9 repelling beads joined by 9 springs

Classical beads a to i move in three dimensions. Each of the springs ab, bc, bi, cd, de, df, fg, gh, gi has the energy r²/2, and each of the 36 pairs of beads adds 1/r, r being their distance. Springs can cross. Enclose the lowest energy E₀.

Bounds are rounded outwards (lower ones down, upper ones up), the best c down, and energies in other dimensions up. Gaps come from the printed bounds.

For any w > 0, 1/r ≥ m(w) − wr²/2 with m = (3/2)w^(1/3), and equality at w = 1/r³. Giving each pair a weight w leaves Σ m(w) plus a quadratic form in the positions, with the matrix Ω = L − L(w), where L is the springs' graph Laplacian and L(w) that of the weights. So Ω ⪰ 0 proves E₀ ≥ Σ m(w).

Equal weights. The degrees are 1, 3, 2, 3, 1, 2, 3, 1, 2, and det(λ − L) = λ(λ² − 6λ + 6)(λ³ − 6λ² + 9λ − 3)². Its lowest nonzero root, 0.46791, must cover the eigenvalue 9w of L(w), so w = 0.05199 and E₀ ≥ 20.15.

Paths. There are 9, 12, 9, 6 pairs at graph distances D = 1, 2, 3, 4. Try w = c/D³. By Cauchy–Schwarz a pair's r² is at most D times the sum of r² along a shortest path, so it loads each spring there by c/D², shared equally among such paths. The loads, divided by c, are
bc bi cd df fg gi: 1 + 3/4 + (7/2)/9 + (5/2)/16 = 2.2951
ab de gh: 1 + 2/4 + 2/9 + 3/16 = 1.9097
Loads up to 1 keep Ω ⪰ 0, so c ≈ 0.4357. The unrounded c gives m ≈ 1.1372, 0.5686, 0.3791, 0.2843 and E₀ ≥ 22.17. Testing Ω directly allows c = 0.5275, for 23.63.

Free weights. E is convex in the Gram matrix of the beads, so its minimum in 8 dimensions is easy to find, and its unrounded distances give the best w, here rounded down.
pairs | D | r | w | m
ab de gh | 1 | 1.242 | 0.521 | 1.206990
bc bi cd df fg gi | 1 | 1.376 | 0.383 | 1.089325
ac ai ce ef fh hi | 2 | 2.377 | 0.0744 | 0.630883
bd bg dg | 2 | 2.593 | 0.0573 | 0.578286
cf ci fi | 2 | 2.098 | 0.108 | 0.714330
ad ag be bh dh eg | 3 | 3.721 | 0.0194 | 0.403050
bf cg di | 3 | 2.708 | 0.0503 | 0.553708
ae ah eh | 4 | 4.744 | 0.00936 | 0.316118
af ch ei | 4 | 3.950 | 0.0162 | 0.379545
Ω has the diagonal 0.256, 1.509, 0.803, 1.509, 0.256, 0.803, 1.509, 0.256, 0.803, and exact elimination finds only the positive pivots 0.256, 0.615, 0.409, 0.755, 0.07, 0.115, 0.03, 0.002. So E₀ ≥ 23.9864. Weights of 14 digits (<0.01 s) give 23.995693, and with the best of 150 descents in 3D,
23.995693 ≤ E₀ ≤ 23.995694.

Relative to the upper bound, the gap is 16% with equal weights, 7.6% with paths, 1.5% with the best c and under 0.0001% with free weights. The relaxed optimum spans 2 dimensions (numerically), with Σx² = 16.8, 16.8 along its principal axes. In a ground state the form ½ Σ Ω_ij x_i·x_j of the 14-digit weights can't exceed their gap, 1×10⁻⁶. Past its lowest 3, the eigenvalues of that Ω exceed 0.28, so the squared distances from a plane sum to at most 8×10⁻⁶. In 1D the best found is 30.229.